Lattice gas on the stretched triangular lattice, with V₁, V₂ and W

The infinite stretched triangular lattice consists of the integer points (x, y) with x + y even, with metric R² = x² + 5y². Each site has an occupation n = 0 or 1, and H = Σ V nᵢnⱼ + Σ W nᵢnⱼnₖ, counting each pair once, with couplings labelled by symmetry class. W acts on every image of the triangle (0,0), (2,0), (1,1) (2 per site).

class | R² | example | pairs per site
1 | 4 | (0,0) to (2,0) | 1
2 | 6 | (0,0) to (1,1) | 2

Bound the least energy per site E₀ at each density θ from 0 to 1, for (V₁, V₂, W) = (3, 1, 1), (8, 8, 1), (2, −1, 1), (10, 1, −3) and (−4, 1, 1).

With spatial averages θ = ⟨n⟩, P = ⟨nᵢnⱼ⟩ and T = ⟨nᵢnⱼnₖ⟩, the energy per site is E = V₁P₁ + 2V₂P₂ + 2WT. An inequality that holds in every state of a small cluster can be averaged over all the cluster's symmetry images. That makes it a linear constraint on these moments in any configuration, periodic or not. Below, a, b, c, … are the values on a cluster's sites, in order, and brackets give the classes of their pairs. Coexisting domains of two structures attain the chord between their points (θ, E). Kanamori's method proves a chord to be E₀ by writing E minus the chord as a sum of nonnegative terms.

For (3, 1, 1), E = 3P₁ + 2P₂ + 2T. A search of periodic cells suggests these structures, with moments (θ, P₁, P₂, T):
I: the empty lattice; (0, 0, 0, 0); E = 0
II: particles only where x ≡ 0 mod 3 (3-site cell); (1/3, 0, 0, 0); E = 0
III: particles only where x − y ≡ 0 mod 4 (2-site cell); (1/2, 0, 1/4, 0); E = 1/2
IV: vacancies only where x ≡ 0 mod 3 (3-site cell); (2/3, 1/3, 1/3, 0); E = 5/3
V: the full lattice; (1, 1, 1, 1); E = 7

Chord I–II is exact, as E = 3P₁ + 2P₂ + 2T ≥ 0.
On the triangle a (0,0), b (2,0), c (1,1) [ab in class 1; ac, bc in 2], the integer N = a+b+c has ⟨N⟩ = 3θ and ⟨N²⟩ = 3θ + 2P₁ + 4P₂, so (N−1)(N−2) ≥ 0 gives L₁ = 1 − 3θ + P₁ + 2P₂ ≥ 0.
Chord II–III is exact, as E − (3θ − 1) = L₁ + 2P₁ + 2T ≥ 0.
On (0,0), (2,0) [in class 1], L₂ = ⟨(1−a)(1−b)⟩ = 1 − 2θ + P₁ ≥ 0.
Chord III–IV is exact, as E − (7θ − 3) = L₁ + 2L₂ + 2T ≥ 0.
On (0,0), (1,1) [in class 2], L₃ = ⟨(1−a)(1−b)⟩ = 1 − 2θ + P₂ ≥ 0.
On the triangle a (0,0), b (2,0), c (1,1) [ab in 1; ac, bc in 2; abc in T], ⟨a(1−b)(1−c) + b(1−a)(1−c)⟩ = 2θ − 2P₁ − 2P₂ + 2T, so L₄ = θ − P₁ − P₂ + T ≥ 0.
Chord IV–V is exact, as E − (16θ − 9) = 5L₂ + 4L₃ + 2L₄ ≥ 0.

So at chemical potential μ the ground state has θ = 1/3 for 0 < μ < 3, θ = 1/2 for 3 < μ < 7 and θ = 2/3 for 7 < μ < 16. A linear program at fixed θ also bounds E₀, starting from the range that the one-site moment leaves each term alone (Fréchet's inequalities). The table gives its bound at the θ of II, III and IV as larger clusters are admitted, and the worst gap there, relative to the 31/27 by which IV beats a random arrangement with the same θ, which has E = 76/27.

θ | 1/3 | 1/2 | 2/3 | gap
each term alone (Fréchet) | 0 | 0 | 5/3 | 44%
plus L on ≤ 3 sites | 0 | 1/2 | 5/3 | 0

For (8, 8, 1), E = 8P₁ + 16P₂ + 2T. The candidates are:
I: θ = 0, E = 0
II: θ = 1/3, E = 0
IV: θ = 2/3, E = 8
V: θ = 1, E = 26

Chord I–II is exact, as E = 8P₁ + 16P₂ + 2T ≥ 0.
Chord II–IV is exact, as E − (24θ − 8) = 8L₁ + 2T ≥ 0.
Chord IV–V is exact, as E − (54θ − 28) = 10L₂ + 18L₃ + 2L₄ ≥ 0.
So θ = 1/3 for 0 < μ < 24 and θ = 2/3 for 24 < μ < 54.

For (2, −1, 1), E = 2P₁ − 2P₂ + 2T. The candidates are:
I: θ = 0, E = 0
III: θ = 1/2, E = −1/2
IV: θ = 2/3, E = 0
V: θ = 1, E = 2

On (0,0), (2,0), (1,1) [ac, bc in class 2; abc in T], L₅ = ⟨c(1−a)(1−b)⟩ = θ − 2P₂ + T ≥ 0.
Chord I–III is exact, as E + θ = L₅ + 2P₁ + T ≥ 0.
Chord III–IV is exact, as E − (3θ − 2) = 2L₂ + L₅ + T ≥ 0.
Chord IV–V is exact, as E − (6θ − 4) = 4L₂ + 2L₄ ≥ 0.
So θ = 1/2 for −1 < μ < 3 and θ = 2/3 for 3 < μ < 6. At θ = 1/2 the linear program's bound, with Fréchet's inequalities always kept, drops from −1/2 to −1 without L₅. No other single L matters there.

For (10, 1, −3), E = 10P₁ + 2P₂ − 6T. The candidates are:
I: θ = 0, E = 0
II: θ = 1/3, E = 0
III: θ = 1/2, E = 1/2
V: θ = 1, E = 6

On (0,0), (2,0), (1,1) [ab in class 1; abc in T], L₆ = ⟨ab(1−c)⟩ = P₁ − T ≥ 0.
Chord I–II is exact, as E = 6L₆ + 4P₁ + 2P₂ ≥ 0.
Chord II–III is exact, as E − (3θ − 1) = L₁ + 6L₆ + 3P₁ ≥ 0.
On the sites of L₄, L₇ = ⟨(1−a)(1−b)(1−c)⟩ = 1 − 3θ + P₁ + 2P₂ − T ≥ 0.
Chord III–V is exact, as E − (11θ − 5) = 4L₂ + 5L₆ + L₇ ≥ 0.
So θ = 1/3 for 0 < μ < 3 and θ = 1/2 for 3 < μ < 11. At θ = 1/2 the linear program's bound drops from 1/2 to −2 without L₆. No other single L matters there.

For (−4, 1, 1), E = −4P₁ + 2P₂ + 2T. The candidates are:
I: θ = 0, E = 0
VI: particles only where x ≡ 0 mod 2 (2-site cell); (1/2, 1/2, 0, 0); E = −2
V: θ = 1, E = 0

On the sites of L₂, L₈ = ⟨b(1−a)⟩ = θ − P₁ ≥ 0.
Chord I–VI is exact, as E + 4θ = 4L₈ + 2P₂ + 2T ≥ 0.
Chord VI–V is exact, as E − (4θ − 4) = 4L₃ + 2L₄ + 2L₈ ≥ 0.
So θ = 1/2 for −4 < μ < 4.

The searches whose results were kept took 0.5 s.